Raising a lower bound one Pauli string at a time: 10 electrons in 10 orbitals of the molecule C=CCNC with its H6–C1–C2–C3 dihedral at 80°

The molecule C₄H₉N (SMILES C=CCNC, with its heavy atoms numbered from the left), turned about its C1–C2 bond so that the dihedral H6–C1–C2–C3 is 80° (from 0°). Bond lengths in Å: C1–C2 1.32; C2–C3 1.50; C1–H6, C2–H8 1.08. We keep 10 electrons in 10 delocalized RHF/6-31G orbitals, named by their main parts, and freeze the other 30. Filled in the mean field: 1 = σ(C1–C2) + σ(C2–C3) + σ(C2–H8), 2 = σ(C1–C2) − σ(C2–C3) + σ(C1–H6) − σ(C2–H8), 3 = σ(C1–C2) − σ(C2–C3) − σ(C1–H6) + σ(C2–H8), 4 = σ(C1–C2) − σ(C1–H6) − σ(C2–H8) + π(C1–C2), 5 = π(C1–C2). Empty: 6 = π*(C1–C2), 7 = σ*(C2–C3) + σ*(C2–H8), 8 = π*(C1–C2) − σ*(C1–H6), 9 = σ*(C2–C3) − σ*(C1–H6) − σ*(C2–H8), 10 = σ*(C1–C2).

We keep only the states in which each of the orbital pairs (1, 10), (2, 8), (3, 9), (4, 7) and (5, 6) holds one up and one down electron. Each electron is then a qubit, which is 0 in the first orbital of its pair and 1 in the second. Qubits 1, 2, 3, 4 and 5 are the pairs' up electrons, and 6, 7, 8, 9 and 10 their down electrons. Leaving out states can only raise the energy, so a lower bound for these qubits is not one for the whole active space. In Pauli strings, with rounded coefficients in millihartree and without its constant or any very small terms, H is defined as the average of this sum and its image under the exchange of qubits 1 ↔ 6, 2 ↔ 7, 3 ↔ 8, 4 ↔ 9 and 5 ↔ 10:
−11 X1 − 1461 Z1 + 27 X2 − 960 Z2 − 32 X3 − 925 Z3 − 17 X4 − 769 Z4 − 19 X5 − 144 Z5 − 38 X1X2 − 63 X1Z2 − 17 Y1Y2 + 28 Z1X2 − 15 Z1Z2 + 31 X1X3 + 19 X1Z3 − 8 Y1Y3 + 17 Z1X3 − 18 Z1Z3 + 40 X1X4 + 37 X1Z4 − 12 Z1X4 − 24 Z1Z4 + 55 X1X5 + 4 X1Z5 − 5 Y1Y5 − 11 Z1X5 − 3 Z1Z5 + 68 X1X6 − 22 X1Z6 + 18 Z1Z6 − 34 X1X7 − 26 X1Z7 + 7 Z1X7 + 20 Z1Z7 + 58 X1X8 + 24 X1Z8 + 3 Z1X8 − 17 X1X9 + 28 X1Z9 + 10 Z1X9 − 21 Z1Z9 + 26 X2X3 − 13 X2Z3 + 27 Y2Y3 − 23 Z2X3 − 45 Z2Z3 + 26 X2X4 − 27 X2Z4 + 13 Y2Y4 + 12 Z2X4 − 72 Z2Z4 − 27 X2X5 − 2 X2Z5 + 3 Y2Y5 − 71 Z2X5 − 7 Z2Z5 + 57 X2X7 + 40 Z2Z7 − 40 X2X8 − 5 X2Z8 + 3 Z2X8 − 11 Z2Z8 − 8 X2X9 − 8 X2Z9 + 4 Z2X9 − 63 Z2Z9 − 12 X3X4 + 20 X3Z4 − 15 Y3Y4 + 11 Z3X4 − 26 Z3Z4 + 32 X3X5 + 6 X3Z5 − 8 Y3Y5 + 26 Z3X5 − 3 Z3Z5 + 71 X3X8 + 14 X3Z8 + 12 Z3Z8 + 34 X3X9 − 20 X3Z9 − 11 Z3X9 + 15 Z3Z9 − 2 X4X5 + 2 Y4Y5 + 56 Z4X5 + 5 Z4Z5 + 34 X4X9 − 5 X4Z9 + 47 Z4Z9 + 99 X1X10 + 9 X1Z10 − 32 Z1X10 + 3 Z1Z10 − 67 X2X10 − 5 X2Z10 − 61 Z2X10 − 4 Z2Z10 + 76 X3X10 + 12 X3Z10 + 22 Z3X10 + 5 Z3Z10 + 11 X4X10 + 6 X4Z10 + 71 Z4X10 + 6 Z4Z10 + 101 X5X10 + 19 X5Z10 + 4 Z5Z10

E₀ is the lowest eigenvalue of this H. Its energy is linear in the moments, the expectation values of Pauli strings. As H is real, we can take the state to be real, so that strings with an odd number of Y's have moment zero. We also average the state over the exchange, so that a string and its image have the same moment. Minimizing ⟨H⟩ over all values of the moments that meet a chosen set of necessary conditions is a semidefinite program, and gives a lower bound (the moment or sum-of-squares hierarchy, or bootstrap).

The conditions that we impose are:
- Box bounds: every moment is within ±1.
- The square O†O has ⟨O†O⟩ ≥ 0 for every real combination O of the operators in a chosen basis, so that their moment matrix ⟨A†B⟩ is positive semidefinite. The basis can hold 1 and any string on one or two qubits, times i if it has an odd number of Y's. Products follow from X² = Y² = Z² = 1, XY = iZ, YZ = iX and ZX = iY. A moment enters the program when it first appears in H or in a condition, so a larger basis can bring new unknowns. So we test a candidate on the known part of its matrix, leaving out the operators whose products with it are new moments.

This H is small enough to diagonalize, so we do that first. To make a trial state, we take the main kets of the exact lowest state, and optimize and round their amplitudes. This trial state, which we don't normalize, gives an upper bound. Its kets give the qubits in order, with Z = 1 on 0 and Z = −1 on 1.
ψ = 200|0000000000⟩ − 62|0000100001⟩ − 7|0010000100⟩ − 6|0000100100⟩ − 6|0010000001⟩ − 5|0000100000⟩ − 5|0000110000⟩ − 5|0100001000⟩ + 5|0000101000⟩ − 5|0000000001⟩ − 5|1000000001⟩ + 5|0100000001⟩ − 4|1000010000⟩ − 4|0001000010⟩ − 2|1001000000⟩ − 2|0010010000⟩ + 2|0010001000⟩ − 2|1000000100⟩ + 2|0100000100⟩ − 2|0001000100⟩ − 2|0010000010⟩ − 2|0000010010⟩ + 2|1000110001⟩ + 2|0100101001⟩ + 2|0010100101⟩ − |1010000000⟩ + |0100010000⟩ + |1000001000⟩ − |0000010100⟩ + |0010110001⟩ + |1000100101⟩ + |0001100011⟩
Its energy is U ≈ −4441.346, and its correlation energy, counted from its first ket, is 45. By the gap we mean U minus the lower bound, and by a gain or loss a rise or fall of the lower bound. We also use E₀ to judge our progress and decide when to stop.

We start with these operators in the basis:
Basis: 1, X1, iY1, Z1, X2, iY2, Z2, X3, iY3, Z3, X4, iY4, Z4, X5, iY5, Z5, X6, iY6, Z6, X7, iY7, Z7, X8, iY8, Z8, X9, iY9, Z9, X10, iY10, Z10
The bound is then −4447.86.

At each step we look for single operators or small groups that would rule out the current minimizer, and shortlist them, mainly by cheap estimates that use ψ. We try each candidate by solving again, and keep the one that raises the bound most per operator. Those that we show or work through are picked afterwards: the winner, and a sample that favours large gains and violations. Choices are made before rounding, and ties or very near ties are broken arbitrarily. Gains, losses and computed bounds follow from the rounded gaps, so a very small gain or loss shows as zero. Moments, matrix entries, weights and other diagnostics are each rounded from unrounded values, so they can disagree in the last digits, or show as zero when small. Numbers are computed in floating point unless they are called proved. Proved bounds are rounded outwards, and the windows between them come from the printed numbers, as do percentages. By the minimizer we mean the optimal moments, taken near their analytic centre if they aren't unique.

The dual solution is a certificate: it writes ⟨H⟩ as the bound plus nonnegative terms, such as weighted squares. A term's slack is its value in ψ, so the slacks add up to the gap and show where the bound, or ψ, falls short. In a tight certificate, an operator's square can therefore have a large weight only if the operator nearly annihilates ψ. A certificate's split into squares isn't unique, so squares that we quote in different places can come from different splits. If a square averages to −v at the minimizer, forcing it up to zero should raise the bound by about kv²/2, where k is its stiffness. A new operator often gains more than that, since it allows other squares too. One extra solve gives the stiffness of every square: 1/k = gᵀ(∇²Φ)⁻¹g, where g is the gradient of that average with respect to the independent moments, and Φ = −μ Σ log det is the interior-point solver's barrier, summed over the blocks and scalar inequalities, at the central path's point with μ = gap/200.

Step 1. The gap is 6.51. We try 30 candidates, and show 9.
Terms with most slack, taking at most one from each block: the square of X5 + X10 + 0.64 Z5 − 1.24 + … with weight 5.6 has 2.7.
The off-diagonal moments that lower the minimizer's energy most, relative to ψ, are ⟨X5X10⟩ = −0.60 (−0.56 in ψ; coefficient 101 in ⟨H⟩, counting every term with this moment), ⟨Z2X5⟩ = −0.012 (−0.031 in ψ; coefficient −71 in ⟨H⟩) and ⟨Z2X10⟩ = −0.010 (−0.031 in ψ; coefficient −61 in ⟨H⟩).
add | lowest eigenvector of the enlarged matrix | eigenvalue −v | eigenvector's square in ψ | k | kv²/2 | gain
iZ2Y10 | 0.7 iY10 + 0.4 X10 − 0.4 iZ2Y10 + 0.3 X5 + … | −0.020 | 0.0025 | 6700 | 1.3 | 0.63
Z3Z5 | 0.5 Z3 − 0.5 Z5 + 0.5 Z3Z5 − 0.5 + … | −0.059 | 0.0089 | 1500 | 2.6 | 0.70
iZ3Y10 | 0.7 iY10 + 0.4 X10 − 0.4 iZ3Y10 + 0.3 X5 + … | −0.026 | 0.0033 | 8100 | 2.7 | 0.89
iX5Y10 | 0.6 Z5 + 0.6 Z10 + 0.5 iX5Y10 − 0.1 + … | −0.44 | 0.040 | 160 | 15 | 3.28
iY5Z10 | 0.6 iY5 + 0.5 X5 − 0.5 iY5Z10 + 0.4 X10 + … | −0.29 | 0.048 | 210 | 8.8 | 3.34
X5Z10 | 0.6 X5 + 0.5 iY5 − 0.5 X5Z10 − 0.4 iY10 + … | −0.29 | 0.049 | 210 | 8.8 | 3.34
iY5X10 | 0.6 Z5 + 0.6 Z10 + 0.5 iY5X10 − 0.1 + … | −0.44 | 0.040 | 160 | 15 | 3.28
iZ5Y10 | 0.6 iY10 + 0.5 X10 − 0.5 iZ5Y10 + 0.4 X5 + … | −0.29 | 0.048 | 210 | 8.8 | 3.34
iZ8Y10 | 0.7 X10 + 0.6 iZ8Y10 + 0.4 X5 − 0.09 iY10 + … | −0.054 | 0.0063 | 1900 | 2.8 | 0.83
We keep iY5Z10. The new certificate has iY5Z10 in the square of X10 + 0.64 iY10 + 0.51 X5 − 0.32 iY5Z10 + …, with weight 39.

Step 2. The gap is 3.17. We try 29 candidates, and show 12.
(a) The minimizer has ⟨Z2Z3⟩ = 0.9997 (0.993 in ψ), ⟨X3X5⟩ = 0.02, ⟨X3X8⟩ = −0.080 and ⟨X3X10⟩ = −0.065. For O = X3 + iZ2Y3 + 0.1 X8 + 0.1 X10,
⟨O†O⟩ = 2.02 − 2⟨Z2Z3⟩ + 0.2⟨X3X8⟩ + 0.2⟨X3X10⟩ + 0.02⟨X3X5⟩ = 2.0200 − 1.9994 − 0.0160 − 0.0130 + 0.0004 = −0.0080, against 0.010 in ψ.
Adding iZ2Y3 would bring in 9 new moments, and give the enlarged matrix the lowest eigenvalue −0.0065, whose eigenvector's square has stiffness 40000, which suggests a gain of 0.85. It gains 0.50.
(b) The minimizer has ⟨Y3Y8⟩ = 0.080. For O = iY3 + Z2X3 − 0.1 iY8,
⟨O†O⟩ = 2.01 − 2⟨Z2Z3⟩ − 0.2⟨Y3Y8⟩ = 2.0100 − 1.9994 − 0.0160 = −0.0054, against 0.011 in ψ.
Adding Z2X3 would bring in 16 new moments, and give eigenvalue −0.0064 and stiffness 40000, so we expect 0.82. It gains 0.47.
Gains from other candidates: Z1Z8 → 0.29; Z2Z8 → 0.37; iY3Z8 → 0.47; Z3X8 → 0.46; Z3Z8 → 0.29; X5X10 → 0.05; iX5Y10 → 0.07; X5Z10 → 0.15; Z7X8 → 0.47; iZ7Y8 → 0.50.
We keep iZ2Y3. The new certificate has iZ2Y3 in the square of X3 + 0.93 iY3 + 0.08 X8 + 0.06 iZ2Y3 + …, with weight 464.

Step 3. The gap is 2.667. We try 29 candidates, and show 7.
Terms with most slack: the square of X3 + 0.89 iY3 + 0.8 X6 + 0.73 iY6 + … with weight 51 has 0.7.
Off the diagonal, the energy is lowered most by ⟨X3X8⟩ = −0.077 (−0.069 in ψ; coefficient 71 in ⟨H⟩), ⟨X1X5⟩ = 0.006 (0.016 in ψ; coefficient 55 in ⟨H⟩), ⟨X3X10⟩ = −0.062 (−0.055 in ψ; coefficient 76 in ⟨H⟩) and ⟨X2X7⟩ = −0.060 (−0.051 in ψ; coefficient 57 in ⟨H⟩).
The minimizer has ⟨Z3Z8⟩ = 0.976 (0.995 in ψ), ⟨Z3⟩ = 0.9941, ⟨X3X8⟩ = −0.077 and ⟨Y3Y8⟩ = 0.077. For O = Z3 + Z8 + 0.2 iX3Y8 − 2,
⟨O†O⟩ = 6.04 + 2⟨Z3Z8⟩ − 0.4⟨Y3Y8⟩ − 8⟨Z3⟩ + 0.4⟨X3X8⟩ = 6.040 + 1.952 − 0.031 − 7.953 − 0.031 = −0.023, against 0.013 in ψ.
Adding iX3Y8 would bring in 9 new moments, and give eigenvalue −0.0092 and stiffness 11000, so we expect 0.47. It gains 0.221.
Other candidates:
add | eigenvector | −v | in ψ | k | kv²/2 | gain
Z3Z7 | 0.5 Z3 + 0.5 Z7 − 0.5 Z3Z7 − 0.5 + … | −0.00052 | 0.00036 | 38000 | 0.005 | 0.009
X3X8 | 0.4 Z3 + 0.4 Z8 − 0.06 X3X8 − 0.8 + … | −0.0039 | 0.0016 | 64000 | 0.49 | 0.198
X3Z8 | 0.8 X3 + 0.5 iY3 − 0.4 X3Z8 − 0.08 iY8 + … | −0.0050 | 0.00076 | 61000 | 0.76 | 0.298
iY3Z8 | 0.7 iY3 + 0.5 X3 − 0.4 iY3Z8 + 0.3 iZ2Y3 + … | −0.0064 | 0.0014 | 30000 | 0.61 | 0.310
iZ3Y8 | 0.8 iY8 + 0.5 X8 − 0.4 iZ3Y8 + 0.08 X3 + … | −0.0051 | 0.00074 | 61000 | 0.79 | 0.319
Z3Z8 | 0.5 Z3 + 0.5 Z8 − 0.5 Z3Z8 − 0.5 | −0.012 | 0.0048 | 11000 | 0.79 | 0.202
We keep iZ3Y8. The new certificate has iZ3Y8 in the square of X3 + 0.9 iY3 + 0.36 iY8 − 0.11 iZ3Y8 + …, with weight 307.

Step 4. The gap is 2.348. We try 30 candidates, and show 9.
The minimizer has ⟨Z2Z7⟩ = 0.9852 (0.997 in ψ), ⟨Z2⟩ = 0.9963, ⟨X2X7⟩ = −0.060 and ⟨Y2Y7⟩ = 0.060. For O = Z2 + Z7 + 0.1 iX2Y7 − 2,
⟨O†O⟩ = 6.01 + 2⟨Z2Z7⟩ − 0.2⟨Y2Y7⟩ − 8⟨Z2⟩ + 0.2⟨X2X7⟩ = 6.0100 + 1.9704 − 0.0120 − 7.9704 − 0.0120 = −0.0140, against 0.0056 in ψ.
Adding iX2Y7 would bring in 10 new moments, and give eigenvalue −0.0049 and stiffness 22000, so we expect 0.26. It gains 0.238.
Gains from other candidates: iY1Z6 → 0.096; iZ1Y6 → 0.096; Z2Z6 → 0.102; X2Z7 → 0.224; iY2Z7 → 0.226; iZ2Y7 → 0.226; Z3Z10 → 0.009; Z5Z8 → 0.009.
We keep iX2Y7.

Step 5. The gap is 2.110. We try 30 candidates, and show 6.
The minimizer has ⟨Z3Z10⟩ = 0.786 (0.820 in ψ), ⟨Z3⟩ = 0.995 and ⟨Z5⟩ = 0.820. For O = Z3 + Z10 − Z3Z10 − 1,
⟨O†O⟩ = 4 + 4⟨Z3Z10⟩ − 4⟨Z5⟩ − 4⟨Z3⟩ = 4.000 + 3.144 − 3.280 − 3.980 = −0.116, against 0.015 in ψ.
Adding Z3Z10 would bring in 17 new moments, and give eigenvalue −0.029 and stiffness 35, so we expect 0.015. It gains 0.010. The new minimizer satisfies this square mainly by moving ⟨Z3Z10⟩ from 0.786 to 0.814.
Other candidates:
add | eigenvector | −v | in ψ | k | kv²/2 | gain
Z1X6 | 0.8 X6 + 0.5 iY6 − 0.3 Z1X6 − 0.05 iY1 + … | −0.0019 | 0.00051 | 100000 | 0.18 | 0.073
iY4X9 | 0.6 Z4 + 0.6 Z9 + 0.06 iY4X9 − 0.3 + … | −0.0034 | 0.0019 | 25000 | 0.14 | 0.177
iY4Z9 | 0.8 iY4 + 0.4 X4 − 0.4 iY4Z9 + 0.05 X9 + … | −0.0017 | 0.00032 | 120000 | 0.17 | 0.101
Z4X9 | 0.8 X9 + 0.4 iY9 − 0.4 Z4X9 + 0.05 + … | −0.0017 | 0.00036 | 110000 | 0.16 | 0.099
Z5Z8 | 0.5 Z5 + 0.5 Z8 − 0.5 Z5Z8 − 0.5 + … | −0.029 | 0.0037 | 35 | 0.015 | 0.009
We keep iY4X9.

Step 6. The gap is 1.933. We try 30 candidates, and show 9.
Off the diagonal, the energy is lowered most by ⟨Z2X5⟩ = −0.023 (−0.031 in ψ; coefficient −71 in ⟨H⟩), ⟨X1X5⟩ = 0.006 (0.016 in ψ; coefficient 55 in ⟨H⟩) and ⟨X2X10⟩ = 0.054 (0.046 in ψ; coefficient −67 in ⟨H⟩).
add | eigenvector | −v | in ψ | k | kv²/2 | gain
iX1Y6 | 0.6 Z1 + 0.6 Z6 + 0.06 iX1Y6 − 0.4 + … | −0.0028 | 0.0034 | 19000 | 0.074 | 0.101
X1Z6 | 0.8 X1 + 0.5 iY1 − 0.3 X1Z6 − 0.05 iY6 + … | −0.0019 | 0.00051 | 110000 | 0.20 | 0.078
iY1X6 | 0.6 Z6 + 0.6 Z1 + 0.06 iY1X6 − 0.4 + … | −0.0028 | 0.0034 | 19000 | 0.074 | 0.101
Y1Y6 | 0.4 Z1 + 0.4 Z6 + 0.04 Y1Y6 − 0.8 + … | −0.0012 | 0.0011 | 100000 | 0.072 | 0.028
iY1Z6 | 0.8 iY1 + 0.5 X1 − 0.3 iY1Z6 + 0.05 X6 + … | −0.0020 | 0.00053 | 110000 | 0.22 | 0.086
Z1X9, iZ1Y9 | 0.5 X9 + 0.5 iY9 − 0.5 Z1X9 − 0.5 iZ1Y9 + … | −0.0021 | 0.00009 | 10000 | 0.022 | 0.014
Z2Z6 | 0.5 Z2 + 0.5 Z6 − 0.5 Z2Z6 − 0.5 | −0.0041 | 0.00009 | 15000 | 0.13 | 0.057
X4X9 | 0.7 iY4X9 + 0.7 X4X9 + 0.2 iX2Y7 + … | −0.034 | 0.034 | 14 | 0.008 | 0.043
Y4Y9 | 0.7 iY4X9 − 0.7 Y4Y9 + 0.2 iX2Y7 + 0.03 Z4 + … | −0.034 | 0.034 | 14 | 0.008 | 0.044
We keep iX1Y6.

Step 7. The gap is 1.832. We try 30 candidates, and show 8.
Terms with most slack: the square of X1 − 0.98 X7 + 0.96 X10 − 0.95 iY7 + … with weight 53 has 0.54.
add | eigenvector | −v | in ψ | k | kv²/2 | gain
Z2Z6 | 0.5 Z2 + 0.5 Z6 − 0.5 Z2Z6 − 0.5 | −0.0029 | 0.00009 | 15000 | 0.063 | 0.033
X2X7 | 0.7 iX2Y7 + 0.7 X2X7 + 0.2 iY4X9 + 0.05 iX1Y6 + … | −0.038 | 0.042 | 12 | 0.009 | 0.066
X2Z7 | 0.8 X2 + 0.5 iY2 − 0.3 X2Z7 + 0.1 + … | −0.00063 | 0.00036 | 340000 | 0.067 | 0.047
Z2Z7 | 0.5 Z7 − 0.5 Z2Z7 + 0.5 Z2 − 0.5 + … | −0.0033 | 0.00035 | 30000 | 0.16 | 0.070
X4X9 | 0.7 iY4X9 + 0.7 X4X9 + 0.2 iX2Y7 + 0.08 iX1Y6 + … | −0.043 | 0.044 | 10 | 0.009 | 0.050
Y4Y9 | 0.7 iY4X9 − 0.7 Y4Y9 + 0.2 iX2Y7 + 0.08 iX1Y6 + … | −0.043 | 0.044 | 10 | 0.009 | 0.051
X5Z10 | 0.6 X5Z10 + 0.4 iY10 + 0.4 iY5Z10 + 0.3 iY5 + … | −0.0034 | 0.0018 | 14000 | 0.081 | 0.101
Z5X10 | 0.6 iY5 + 0.5 X5 + 0.5 Z5X10 + 0.3 iY10 + … | −0.0023 | 0.0017 | 41000 | 0.11 | 0.097
We keep X5Z10. The new certificate has X5Z10 in the square of iY10 + 0.93 X5Z10 + 0.64 X10 + 0.39 iY5Z10 + …, with weight 23, and its cross terms with X5Z10 supply 43 of the coefficient 101 of ⟨X5X10⟩ in ⟨H⟩.

Step 8. The gap is 1.731. We try 30 candidates, and show 7.
add | eigenvector | −v | in ψ | k | kv²/2 | gain
Z1Z6 | 0.5 Z1 − 0.5 Z1Z6 + 0.5 Z6 − 0.5 + … | −0.0031 | 0.00013 | 23000 | 0.11 | 0.041
X2X7 | 0.7 iX2Y7 + 0.7 X2X7 + 0.2 iY4X9 + 0.08 iY5 + … | −0.041 | 0.044 | 11 | 0.009 | 0.061
Y2Y7 | 0.7 iX2Y7 − 0.7 Y2Y7 + 0.2 iY4X9 + 0.08 iY5 + … | −0.041 | 0.044 | 11 | 0.009 | 0.060
Z2Z7 | 0.5 Z7 − 0.5 Z2Z7 + 0.5 Z2 − 0.5 + … | −0.0028 | 0.00039 | 22000 | 0.086 | 0.044
X3Z4 | 0.8 iY3 + 0.6 X3Z4 + 0.2 X3 − 0.06 iY8 + … | −0.0017 | 0.00094 | 33000 | 0.048 | 0.061
iY3Z4 | 0.8 X3 + 0.6 iY3Z4 + 0.2 iY3 + 0.05 X10 + … | −0.0018 | 0.0010 | 34000 | 0.055 | 0.074
X4X9 | 0.7 iY4X9 + 0.7 X4X9 + 0.2 iX2Y7 + 0.08 iX1Y6 + … | −0.046 | 0.047 | 10 | 0.011 | 0.048
We keep iY3Z4. The new certificate has iY3Z4 in the square of X3 + 0.89 iY3 + 0.07 X10 + 0.05 iY3Z4 + …, with weight 415.

Step 9. The gap is 1.657. We try 34 candidates, and show 8.
(a) The minimizer has ⟨Z2Z4⟩ = 0.99765, ⟨X2X5⟩ = −0.02, ⟨X2X7⟩ = −0.0522 and ⟨X2X10⟩ = 0.0526. For O = Z7 − Z9 + 0.05 iX2Y7 − 0.05 iX5Y7,
⟨O†O⟩ = 2.005 − 2⟨Z2Z4⟩ + 0.1⟨X2X7⟩ − 0.1⟨X2X10⟩ − 0.005⟨X2X5⟩ = 2.00500 − 1.99530 − 0.00522 − 0.00526 + 0.00010 = −0.00068, against 0.0030 in ψ.
Adding iX5Y7 would bring in 13 new moments, and give eigenvalue −0.0030 and stiffness 5900, so we expect 0.027. It gains 0.131.
(b) The minimizer has ⟨X2Y4Y7X9⟩ = −0.33 (0.00 in ψ; coefficient 0 in ⟨H⟩) and ⟨Z2⟩ = 0.997. For O = iX2Y7 + 0.9 X2X7 + 0.3 iY4X9,
⟨O†O⟩ = 1.9 − 1.8⟨Z2⟩ + 0.6⟨X2Y4Y7X9⟩ = 1.900 − 1.795 − 0.198 = −0.093, against 0.11 in ψ.
Adding X2X7 would bring in 9 new moments, and give eigenvalue −0.055 and stiffness 8.1, so we expect 0.012. It gains 0.063.
Gains from other candidates: Z1Z6 → 0.068; iZ1Y7 → 0.056; Z2Z7 → 0.032; X4X9 → 0.043; Y4Y9 → 0.044; iX5Y6 → 0.083.
We keep iX5Y7.

Step 10. The gap is 1.526. We try 29 candidates, and show 7.
add | eigenvector | −v | in ψ | k | kv²/2 | gain
Z1X6, iZ1Y6 | 0.5 iY6 − 0.5 iZ1Y6 + 0.5 X6 − 0.5 Z1X6 + … | −0.0033 | 0.00007 | 25000 | 0.14 | 0.049
X1Z8, iY1Z8 | 0.5 iY1 − 0.5 iY1Z8 + 0.5 X1 − 0.5 X1Z8 + … | −0.0034 | 0.00002 | 8700 | 0.050 | 0.038
iX1Y10 | 0.8 Z1 + 0.3 Z10 − 0.3 Z5 + 0.05 iX1Y10 + … | −0.0025 | 0.0021 | 9400 | 0.029 | 0.103
Z3Z6 | 0.5 Z3 + 0.5 Z6 − 0.5 Z3Z6 − 0.5 | −0.0029 | 0.00045 | 8900 | 0.037 | 0.029
Y4Y9 | 0.7 iY4X9 − 0.7 Y4Y9 + 0.2 iX2Y7 + 0.1 iX1Y6 + … | −0.043 | 0.044 | 10 | 0.009 | 0.038
iX5Y6 | 0.7 Z6 + 0.4 Z5 − 0.4 Z10 + 0.05 iX5Y6 + … | −0.0022 | 0.0027 | 6300 | 0.015 | 0.067
X5X7 | 0.5 iX5Y7 + 0.5 X5X7 − 0.4 iZ3Y8 + 0.4 iY8 + … | −0.018 | 0.0037 | 27 | 0.004 | 0.017
We keep iX1Y10.

In tables, O combines the new operators, and perhaps some already in the basis, so that its square has a negative average at the minimizer.

Steps 11 to 14, showing only what we keep:
step | gap | add | O | ⟨O†O⟩ | in ψ | gain
11 | 1.423 | Y2Y7 | iX2Y7 − Y2Y7 + 0.3 iY4X9 | −0.064 | 0.10 | 0.059
12 | 1.364 | iY5X10 | Z10 − 0.9 Z2 + 0.8 Z4 − 0.7 Z8 + 0.6 iY5X10 | −0.016 | 0.018 | 0.050
13 | 1.314 | Y4Y9 | iY4X9 − Y4Y9 − 0.2 iX5Y7 | −0.046 | 0.043 | 0.045
14 | 1.269 | iX5Y8 | Z8 − 0.6 Z3 + 0.5 Z5 − 0.5 Z10 − 0.4 Z6 + 0.1 iX5Y8 | −0.0015 | 0.011 | 0.033

With 14 operators added, the bound is −4442.582 and the gap is 1.236. We stop here, because little is left to gain in this way.

To see which of the first 13 choices still matter, we take each out of the final basis in turn:
operators | gain when added | loss if removed now
iY5Z10 | 3.34 | 0.095
iZ2Y3 | 0.50 | 0.045
iZ3Y8 | 0.319 | 0.138
iX2Y7 | 0.238 | 0.129
iY4X9 | 0.177 | 0.079
iX1Y6 | 0.101 | 0.107
X5Z10 | 0.101 | 0.087
iY3Z4 | 0.074 | 0.067
iX5Y7 | 0.131 | 0.122
iX1Y10 | 0.103 | 0.105
Y2Y7 | 0.059 | 0.056
iY5X10 | 0.050 | 0.064
Y4Y9 | 0.045 | 0.047

The sum-of-squares certificate for the conditions that we chose, rounded to rational numbers and verified in exact arithmetic, proves E₀ ≥ −4442.582. These are some of its main squares:
weight | operator | slack
437 | X3 + 0.9 iY3 + 0.08 iY8 + 0.08 X8 + … | 0.15
403 | X6 + iY6 + 0.08 X1 + 0.07 X5 + … | 0.18
397 | X2 + iY2 + 0.07 X7 − 0.07 X10 + … | 0.16
290 | X1 + iY1 − 0.07 X7 + 0.06 X10 + … | 0.13
181 | iY9 + X9 − 0.07 iY4 + 0.04 X7 + … | 0.13
180 | X4 + iY4 + 0.04 X9 − 0.04 + … | 0.12
To see why X3 and iY3 go together, note that X3|0000000000⟩ = −iY3|0000000000⟩. So this ket of ψ is annihilated by X3 + iY3. Its square averages to 0.009 in ψ, against 1.0 for X3 alone.
Note that X6|0000000000⟩ = −iY6|0000000000⟩. So this ket of ψ is annihilated by X6 + iY6. Its square averages to 0.005 in ψ, against 1.0 for X6 alone.
Note that X2|0000000000⟩ = −iY2|0000000000⟩. So this ket of ψ is annihilated by X2 + iY2. Its square averages to 0.005 in ψ, against 1.0 for X2 alone.

With the trial state, we have proved −4442.582 ≤ E₀ ≤ −4441.345, a window of 1.237, or 2.7% of ψ's correlation energy. Our earlier diagonalization gave E₀ ≈ −4442.243, so the lower bound is off by 0.339 and the upper by 0.898.